A one-dimensional mixture of three Bose gases and one Fermi gas with contact repulsion

Spinless particles fill an infinite line, with ħ = 1, total density 1 and pair potentials λc δ(x − x′). We bound the ground-state energy per particle, E, at λ = 0.02, 0.1, 1 and 5.

Species | Density | Mass | c with A | c with B | c with C | c with D
A (boson) | 0.3 | 1 | 3 | 3 | 1 | 0
B (boson) | 0.2 | 1 | 3 | 6 | 1 | 1
C (boson) | 0.4 | 1 | 1 | 1 | 4 | 2
D (fermion) | 0.1 | 1 | 0 | 1 | 2 | –

Bounds on E and e(γ) are rounded outwards (lower ones down, upper ones up). Gaps come from the printed numbers.

A Lieb–Liniger gas of density n, inverse mass μ and coupling g has the energy density μn³e(γ)/2, with γ = g/(μn). Here e rises from γ at weak coupling to π²/3, and is enclosed from its integral equation, at the unrounded γ. The lowest state of any symmetry is bosonic, so this is a lower bound for any set of species that share μ and g. Split H into such pieces, where the μ's of those that hold a species add to at most its 1/mass, and the g's of those that hold a pair to at most its λc. The pieces' energies add to a lower bound. Like fermions never meet, so their coupling counts as ∞.

λ | Piece | n | μ | g | γ | e(γ) ≥ | Energy
0.02 | ABC | 0.9 | 0.36 | 0.02 | 0.0617 | 0.05546 | 0.007277
0.02 | AB | 0.5 | 0.44 | 0.04 | 0.182 | 0.1510 | 0.004153
0.02 | BD | 0.3 | 0.057 | 0.02 | 1.17 | 0.7194 | 0.000554
0.02 | CD | 0.5 | 0.25 | 0.04 | 0.320 | 0.2497 | 0.003902
0.02 | B | 0.2 | 0.143 | 0.04 | 1.40 | 0.8202 | 0.000469
0.02 | C | 0.4 | 0.39 | 0.02 | 0.128 | 0.1097 | 0.001369
0.02 | D | 0.1 | 0.693 | ∞ | ∞ | 3.289 | 0.001140
So E ≥ 0.01886.
0.1 | ABC | 0.9 | 0.33 | 0.1 | 0.337 | 0.2610 | 0.03139
0.1 | AB | 0.5 | 0.48 | 0.2 | 0.833 | 0.5547 | 0.01664
0.1 | BD | 0.3 | 0.1 | 0.1 | 3.33 | 1.435 | 0.00194
0.1 | CD | 0.5 | 0.46 | 0.2 | 0.870 | 0.5735 | 0.01649
0.1 | B | 0.2 | 0.09 | 0.2 | 11.1 | 2.383 | 0.00086
0.1 | C | 0.4 | 0.21 | 0.1 | 1.19 | 0.7290 | 0.00490
0.1 | D | 0.1 | 0.44 | ∞ | ∞ | 3.289 | 0.00072
So E ≥ 0.0729.
1 | ABC | 0.9 | 0.45 | 1 | 2.47 | 1.202 | 0.1972
1 | AB | 0.5 | 0.55 | 2 | 7.27 | 2.072 | 0.0712
1 | CD | 0.5 | 0.49 | 2 | 8.16 | 2.161 | 0.0662
1 | C | 0.4 | 0.06 | 1 | 41.7 | 2.996 | 0.0058
1 | D | 0.1 | 0.51 | ∞ | ∞ | 3.289 | 0.0008
So E ≥ 0.341. Unused coupling: BB 3, BD 1.
5 | ABC | 0.9 | 0.92 | 5 | 6.04 | 1.9237 | 0.6451
5 | AB | 0.5 | 0.08 | 10 | 250 | 3.2378 | 0.0162
5 | CD | 0.5 | 0.08 | 10 | 250 | 3.2378 | 0.0162
5 | D | 0.1 | 0.92 | ∞ | ∞ | 3.2898 | 0.0015
So E ≥ 0.679. Unused coupling: BB 15, BD 5, CC 5.

From above, a group of species shares one Lieb–Liniger wavefunction, with μ averaged over its particles and g over its pairs. Groups that overlap are independent, and add the mean field λc n n′ for each two of their species. Separate domains divide the line; n is then the density inside one, and its energy is weighted by its share.

λ | Group | Domain (share) | n | μ | g | γ | e(γ) ≤ | Energy
0.02 | AB | 1 (1) | 0.5 | 1 | 0.0696 | 0.139 | 0.11842 | 0.007401
0.02 | C | 1 (1) | 0.4 | 1 | 0.08 | 0.200 | 0.16463 | 0.005268
0.02 | D | 1 (1) | 0.1 | 1 | ∞ | ∞ | 3.2899 | 0.001645
Mean field adds 0.006000, so E ≤ 0.02032.
0.1 | AB | 1 (1) | 0.5 | 1 | 0.348 | 0.696 | 0.4806 | 0.03004
0.1 | C | 1 (1) | 0.4 | 1 | 0.4 | 1.00 | 0.6393 | 0.02046
0.1 | D | 1 (1) | 0.1 | 1 | ∞ | ∞ | 3.290 | 0.00165
Mean field adds 0.03000, so E ≤ 0.0822.
1 | A | 1 (0.37) | 30/37 | 1 | 3 | 3.70 | 1.521 | 0.1500
1 | D | 1 (0.37) | 10/37 | 1 | ∞ | ∞ | 3.290 | 0.0120
1 | B | 2 (0.63) | 20/63 | 1 | 6 | 18.9 | 2.697 | 0.0272
1 | C | 2 (0.63) | 40/63 | 1 | 4 | 6.30 | 1.959 | 0.1579
Mean field adds 0.1270, so E ≤ 0.475.
5 | A | 1 (0.34) | 15/17 | 1 | 15 | 17.0 | 2.642 | 0.3085
5 | D | 1 (0.34) | 5/17 | 1 | ∞ | ∞ | 3.290 | 0.0142
5 | BC | 2 (0.66) | 10/11 | 1 | 130/9 | 15.9 | 2.605 | 0.6459
So E ≤ 0.969.

Method | λ = 0.02 | λ = 0.1 | λ = 1 | λ = 5
E ≥, pieces of one species (0.03 s per λ) | 0.01083 | 0.0361 | 0.118 | 0.152
E ≥, pieces of up to two species (0.09 s) | 0.01780 | 0.0679 | 0.291 | 0.455
E ≥, pieces of up to three species (0.1 s) | 0.01886 | 0.0729 | 0.341 | 0.679
E ≥, pieces of up to four species (0.1 s) | 0.01886 | 0.0729 | 0.341 | 0.679
E ≤, all independent | 0.02044 | 0.0842 | 0.599 | 2.553
E ≤, one group | 1.64494 | 1.6450 | 1.645 | 1.645
E ≤, all apart | 0.05870 | 0.1941 | 0.839 | 1.380
E ≤, best grouping | 0.02032 | 0.0822 | 0.475 | 0.969
best gap/upper bound | 7.2% | 11% | 28% | 30%